Covering a molecule with small reduced density matrices: 10 electrons in 7 orbitals of thiazyl fluoride

Thiazyl fluoride (FNS, SMILES N#SF). Bond lengths in Å: N–S 1.42; S–F 1.75. We keep 10 electrons in 7 localized RHF/cc-pVDZ orbitals, and freeze the other 22. Filled in the mean field: 1 = σ(S–F), 2 = sp(S), 3 = sp(N), 4 = p(F), 5 = π(N–S). Empty: 6 = π*(N–S), 7 = σ*(N–S–F).

H = Σ h_pq E_pq + ½ Σ (pq|rs)(E_pq E_rs − δ_qr E_ps), where E_pq = a_p†a_q + b_p†b_q, and a and b annihilate up and down electrons. Our bounds are for this finite model, defined by these rounded integrals, with h_pq = h_qp, (pq|rs) = (qp|rs) = (rs|pq) and all others zero. Repulsion integrals under 5 were replaced by their mean field. All energies are in millihartree.
h11 = −4829, h22 = −3859, h33 = −3534, h44 = −4281, h55 = −3624, h66 = −3380, h77 = −3625, h12 = −214, h13 = 26, h17 = 240, h23 = 52, h27 = −207, h37 = −8, h45 = −51, h46 = −75, h56 = 8
(11|11) = 837, (11|22) = 350, (11|33) = 213, (11|44) = 722, (11|55) = 300, (11|66) = 281, (11|77) = 473, (22|22) = 605, (22|33) = 239, (22|44) = 273, (22|55) = 400, (22|66) = 354, (22|77) = 413, (33|33) = 769, (33|44) = 186, (33|55) = 397, (33|66) = 539, (33|77) = 349, (44|44) = 864, (44|55) = 246, (44|66) = 240, (44|77) = 402, (55|55) = 461, (55|66) = 450, (55|77) = 382, (66|66) = 528, (66|77) = 383, (77|77) = 440
(12|12) = 15, (14|14) = 56, (17|17) = 116, (25|25) = 50, (26|26) = 41, (27|27) = 57, (35|35) = 26, (36|36) = 76, (37|37) = 28, (46|46) = 14, (47|47) = 13, (56|56) = 127, (57|57) = 13, (67|67) = 15
(11|12) = 28, (11|13) = −7, (11|17) = −165, (11|27) = 74, (11|45) = 17, (11|46) = 50, (11|56) = −50, (22|17) = 62, (22|27) = −9, (22|37) = 11, (22|45) = 6, (22|46) = −8, (22|56) = −100, (33|17) = 43, (33|23) = −5, (33|27) = −12, (33|37) = −15, (33|45) = −22, (33|46) = −35, (33|56) = 174, (44|12) = 10, (44|13) = −6, (44|17) = −186, (44|27) = 57, (44|45) = 12, (44|46) = 78, (44|56) = −34, (55|12) = 5, (55|17) = 52, (55|23) = −10, (55|27) = −6, (55|45) = −8, (55|46) = −20, (55|56) = 10, (66|17) = 46, (66|23) = −9, (66|27) = −5, (66|45) = −15, (66|46) = −28, (66|56) = 96, (77|12) = 11, (77|17) = −8, (77|23) = −5, (77|27) = 13, (77|37) = 5, (77|46) = 5, (77|56) = −11
(12|17) = 9, (12|27) = 25, (13|37) = 6, (14|15) = 5, (14|25) = 8, (14|26) = −8, (14|47) = −21, (14|57) = 5, (14|67) = −8, (15|57) = 6, (16|67) = 5, (17|27) = −9, (17|46) = −30, (25|26) = −44, (25|36) = 6, (26|36) = −9, (27|37) = −7, (27|45) = 7, (27|56) = −9, (34|36) = −7, (35|36) = 43, (45|56) = −14, (46|56) = −13, (57|67) = −5

We want to raise a lower bound on the energy E of the lowest singlet by treating small clusters of orbitals exactly. Which clusters should they be, and how much does it matter that they agree where they overlap? The variational 2-RDM (two-electron reduced density matrix) lower bound, or bootstrap, is a semidefinite program. Its unknowns are the one- and two-body moments (expectation values), and it minimizes ⟨H⟩ under conditions that the true state meets. The moments that it finds, the minimizer, need not be those of any state. They can be taken real, and averaged over spin rotations and the changes of orbitals' signs that leave H unchanged. We start with the sum rules ⟨N⟩ = 10, ⟨E_pq N⟩ = 10⟨E_pq⟩ and ⟨S²⟩ = 0, and with ⟨O†O⟩ ≥ 0 for every O that removes two electrons (the P condition), adds two (Q) or moves one (G). At each step we try several further conditions, and keep the cheapest that gains at least two thirds as much as the best.

For orbital 1, say, n1 = E11, m1 = 2 − n1, S1 is its spin, and z1, s1 and d1 project on zero, single and double occupation. A configuration lists the number of electrons in each orbital. The upper bound comes from a trial state, here the lowest singlet eigenvector, at −23751.550. Its main configurations, with their weights rounded down, are 2222200 95.2%, 2222020 2.8%, 2202220 0.49%, 0222202 0.45%, 2221120 0.17%, 1221211 0.16%. Numbers are computed in floating point unless they are called proved. Proved bounds are rounded outwards. Unproved energies and gains can be off by 1 in their last digit, as we round them so that they add up. Working uses the printed numbers, an expectation value given without working uses the unrounded moments, and a 0 may be a small number rounded.

Step 1. P, Q and G give −23752.837, which leaves a gap of 1.287. We show a few of the moments, rounded, in units of 10⁻⁵. We mostly pick ones that differ a lot from the trial state's, or that a test below depends on.
moment | meaning | trial state | minimizer
z5 | π(N–S) empty | 2872 | 2886
m2m3 | holes in sp(S) times holes in sp(N) | 27 | 364
m3n7 | holes in sp(N) times electrons in σ*(N–S–F) | 148 | 1081
n6n7 | electrons in π*(N–S) times electrons in σ*(N–S–F) | 335 | 1684
S5·S6 | spin correlation of π(N–S) and π*(N–S) | −123 | −177
E65 | an electron from π(N–S) to π*(N–S) | 4249 | 4240
E32² | a pair from sp(S) to sp(N) | 430 | 608
Against the trial state, the minimizer changes the terms of H that move no electrons by +1.96. Among the others, it saves most on moving an electron from π(N–S) to π*(N–S) (−0.68), then a pair from sp(S) to σ*(N–S–F) (−0.63), then a pair from sp(N) to σ*(N–S–F) (−0.48).
With K = n6 + n7 electrons excited, ⟨K(K − 1)⟩/⟨K⟩ would be 1 for double excitations alone. It is 1.00 in the trial state and 1.26 in the minimizer, whose excitations come in larger bunches.

Erdahl's T1 condition is ⟨O†O + OO†⟩ ≥ 0 for any sum O of products of three annihilators. The three-body terms cancel. T2 is like T1, but for products of a creator followed by two annihilators. The negative eigenvalues of the whole T1 matrix, over spin orbitals, add up to −1203 in those units, with most weight on products of the orbitals 366 (25%), 566 (19%), 277 (13%) and 377 (7%). Those of T2 add up to −15668, led by 5†37 (5%), 3†15 (4%), 6†17 (4%) and 2†36 (3%).

To find the numbered tests, we scan thousands of simple inequalities at the minimizer, and pick a few that it breaks, favouring short ones with a large estimated gain.

(1) An odd number of electrons in p(F) and π*(N–S) leaves a net spin. With Y = m4 − n6 + 1 and T = S4 + 2 S5 + S6, Y + 2Tz is odd, so its square is at least 1, and averaging over rotations gives 3Y² + 4T² ≥ 3.
⟨Y²⟩ = ⟨1 + 3 m4 − n6 + 2 z4 + 2 d6 − 2 m4n6⟩ = 100000 + 3(477) − 7789 + 2(29) + 2(3614) − 2(696) = 99536
⟨T²⟩ = ⟨¾ s4 + 3 s5 + ¾ s6 + 4 S4·S5 + 2 S4·S6 + 4 S5·S6⟩ = ¾(419) + 3(369) + ¾(562) + 4(−135) + 2(−175) + 4(−177) ≈ 245
⟨3Y² + 4T² − 3⟩ = 3(99536) + 4(245) − 300000 = −412, which is impossible. The trial state gives 128.

(2) This tests the amplitude for moving a pair from sp(S) to sp(N) with the T2 operators u = E23a6, v = E32a6 and w = E23a5, writing (u,v) for ⟨u†v + vu†⟩.
(u,u) = ⟨m3 − ½ m2m3 + ½ m2n6 − ½ m3n6 − 2 S2·S3⟩ = 1229 − ½(364) + ½(701) − ½(2405) − 2(−9) = 213
(v,v) = ⟨m2 − ½ m2m3 − ½ m2n6 + ½ m3n6 − 2 S2·S3⟩ = 651 − ½(364) − ½(701) + ½(2405) − 2(−9) = 1339
(w,w) = ⟨m2 − ½ m2m3 − ½ m2m5 + ½ m3m5 − 2 S2·S3⟩ = 651 − ½(364) − ½(218) + ½(123) − 2(−9) = 439.5
(u,v) = ⟨E32²⟩ = 608
(u,w) = ⟨½ E65m2 − ½ E65m3⟩ = ½(−211) − ½(71) = −141
(v,w) = 0
For O = 4u − 2v + w, (O,O) = 16(213) + 4(1339) + 439.5 − 16(608) + 8(−141) − 4(0) = −1652.5, which is impossible. The trial state gives 2582.

We can ask that a few orbitals have a positive reduced density matrix, with only the electron numbers and spins that the other orbitals can complete. Its higher moments are new unknowns, shared with any other condition on those orbitals.
A condition's cost is its number of Lagrange multipliers: one for an equation or inequality, and r(r + 1)/2 for each spin block with r rows, which makes 3724 for P, Q and G. Its least eigenvalue is that of its matrix at the current minimizer, in the moments' units, with a row for each distinct product of operators. Its gain is the rise in the bound when we add it and solve again. A density matrix has a row for each allowed state. Higher moments are chosen to make the least eigenvalue as large as possible, even where kept conditions share them.
We rank the small sets of orbitals by an estimate of their gain, and try the leading ones and a few others. Once we have kept two sets of four orbitals, we rank only sets of three, and try a set of four only if a test points to it or it was a runner-up in the last step.
condition | cost | least eigenvalue | gain
density matrix of {2,3,5} | 91 | −8.9 | 0.170
density matrix of {2,3,6} | 91 | −12 | 0.245
density matrix of {3,5,6} | 91 | −4.1 | 0.045
density matrix of {4,5,6} | 91 | −3.3 | 0.069
density matrix of {1,2,3,7} | 507 | −8.8 | 0.399
density matrix of {2,3,5,6} | 507 | −7.0 | 0.687
We keep the density matrix of {2,3,5,6}, and the gap falls to 0.600.

T2′ extends T2 by letting each of its two squares add its own single annihilators, on any of the same orbitals, to O. Braces limit O to some orbitals. Doublet or quartet limits O to that spin. An independent density matrix keeps its higher moments to itself, which matters only if it has two or more orbitals in common with another.
How much of that density matrix was needed? Each of these follows from it, and is tried in its place.
condition | cost | least eigenvalue | gain | part of its gain
T1 on {2,3,5,6} | 220 | 11 | 0.000 | 0%
quartet T2 on {2,3,5,6} | 300 | −78 | 0.234 | 34%
density matrices of {2,3,5}, {2,3,6}, {2,5,6} and {3,5,6} | 364 | −12 | 0.422 | 61%
independent density matrices of {2,3,5}, {2,3,6}, {2,5,6} and {3,5,6} | 364 | – | 0.396 | 58%
T2′ on {2,3,5,6} | 2928 | −143 | 0.432 | 63%
T1 on {2,3,5,6} plus T2′ on {2,3,5,6} | 3148 | – | 0.432 | 63%

Step 2.
moment | meaning | trial state | minimizer
z5 | π(N–S) empty | 2872 | 2898
m1m3 | holes in σ(S–F) times holes in sp(N) | 14 | 286
n6n7 | electrons in π*(N–S) times electrons in σ*(N–S–F) | 335 | 991
S3·S7 | spin correlation of sp(N) and σ*(N–S–F) | −1 | 24
E65 | an electron from π(N–S) to π*(N–S) | 4249 | 4248

(3) The spin of σ*(N–S–F) can couple to sp(N) only while that holds one electron, and S3·S7 is −¾ in a singlet and ¼ in a triplet. So S3·S7 ≤ ¼ s3.
⟨¼ s3 − S3·S7⟩ = ¼(32) − 24 = −16, which is impossible. The trial state gives 6.5.

(4) An odd number of electrons in π*(N–S) leaves a net spin. With Y = n6 − 1 and T = 2 S4 + 2 S5 + S6, Y + 2Tz is odd, so 3Y² + 4T² ≥ 3.
⟨Y²⟩ = ⟨1 − n6 + 2 d6⟩ = 100000 − 7801 + 2(3624) = 99447
⟨T²⟩ = ⟨3 s4 + 3 s5 + ¾ s6 + 8 S4·S5 + 4 S4·S6 + 4 S5·S6⟩ = 3(435) + 3(361) + ¾(553) + 8(−146) + 4(−185) + 4(−155) ≈ 275
⟨3Y² + 4T² − 3⟩ = 3(99447) + 4(275) − 300000 = −559, which is impossible. The trial state gives 4.7.

condition | cost | least eigenvalue | gain if independent | gain
density matrix of {3,7} | 15 | −10 | – | 0.010
density matrix of {1,2,5} | 91 | −2.1 | 0.015 | 0.017
density matrix of {1,2,7} | 91 | −2.2 | – | 0.027
density matrix of {2,3,7} | 91 | −4.1 | 0.019 | 0.020
density matrix of {4,5,6} | 91 | −3.4 | 0.063 | 0.065
density matrix of {1,2,3,7} | 507 | −2.4 | 0.120 | 0.124
density matrix of {1,4,5,6} | 507 | −1.8 | 0.076 | 0.078
density matrix of {3,4,5,6} | 507 | −1.8 | 0.087 | 0.137
We keep the density matrix of {3,4,5,6}, and the gap falls to 0.463.

Step 3. The unit is now 10⁻⁴.
moment | meaning | trial state | minimizer
m1m3 | holes in σ(S–F) times holes in sp(N) | 1 | 25
m1n6 | holes in σ(S–F) times electrons in π*(N–S) | 28 | 60
n6n7 | electrons in π*(N–S) times electrons in σ*(N–S–F) | 33 | 79
E71² | a pair from σ(S–F) to σ*(N–S–F) | −1365 | −1392
E72E65 | electrons from sp(S) to σ*(N–S–F) and from π(N–S) to π*(N–S) | 231 | 405

The negative eigenvalues of T1 add up to −73, led by 566 (19%), 366 (18%), 277 (9%) and 466 (9%). Those of T2 add up to −638, led by 6†17 (6%), 7†67 (4%), 5†37 (3%) and 3†15 (3%).

condition | cost | least eigenvalue | gain if independent | gain
density matrix of {1,2,3} | 91 | −0.20 | 0.028 | 0.031
density matrix of {1,2,7} | 91 | −0.24 | – | 0.022
density matrix of {1,3,4} | 91 | −0.01 | 0.000 | 0.000
density matrix of {2,3,7} | 91 | −0.32 | 0.024 | 0.025
density matrix of {1,2,3,7} | 507 | −0.25 | 0.127 | 0.130
We keep the density matrix of {1,2,3,7}, and the gap falls to 0.333.

In one more step we solve with 4 conditions, but the one that we would keep narrows the gap by only 4%. We stop without it.

These three additions cost 1521. Leaving out each addition in turn would lose 0.278, 0.143 and 0.130. For comparison, P, Q and G would leave 0.438 with the density matrices of all triples at a cost of 3185, or 0.985 with all of T1 at a cost of 6958, or 0.025 with all of T2′ at a cost of 74781.

For the conditions that we kept, the Lagrange multipliers write H as a constant plus terms with nonnegative expectation values (a sum-of-squares certificate, too long to print). Rounding them and the trial state, checking in exact arithmetic and rounding the result outwards proves −23751.884 ≤ E ≤ −23751.549.
Evaluating the certificate in the trial state shows where the remaining gap is, rounded so as to add up: 0.024 in P, 0.076 in Q, 0.128 in G, 0.045 in the density matrix of {2,3,5,6}, 0.014 in the density matrix of {3,4,5,6} and 0.046 in the density matrix of {1,2,3,7}.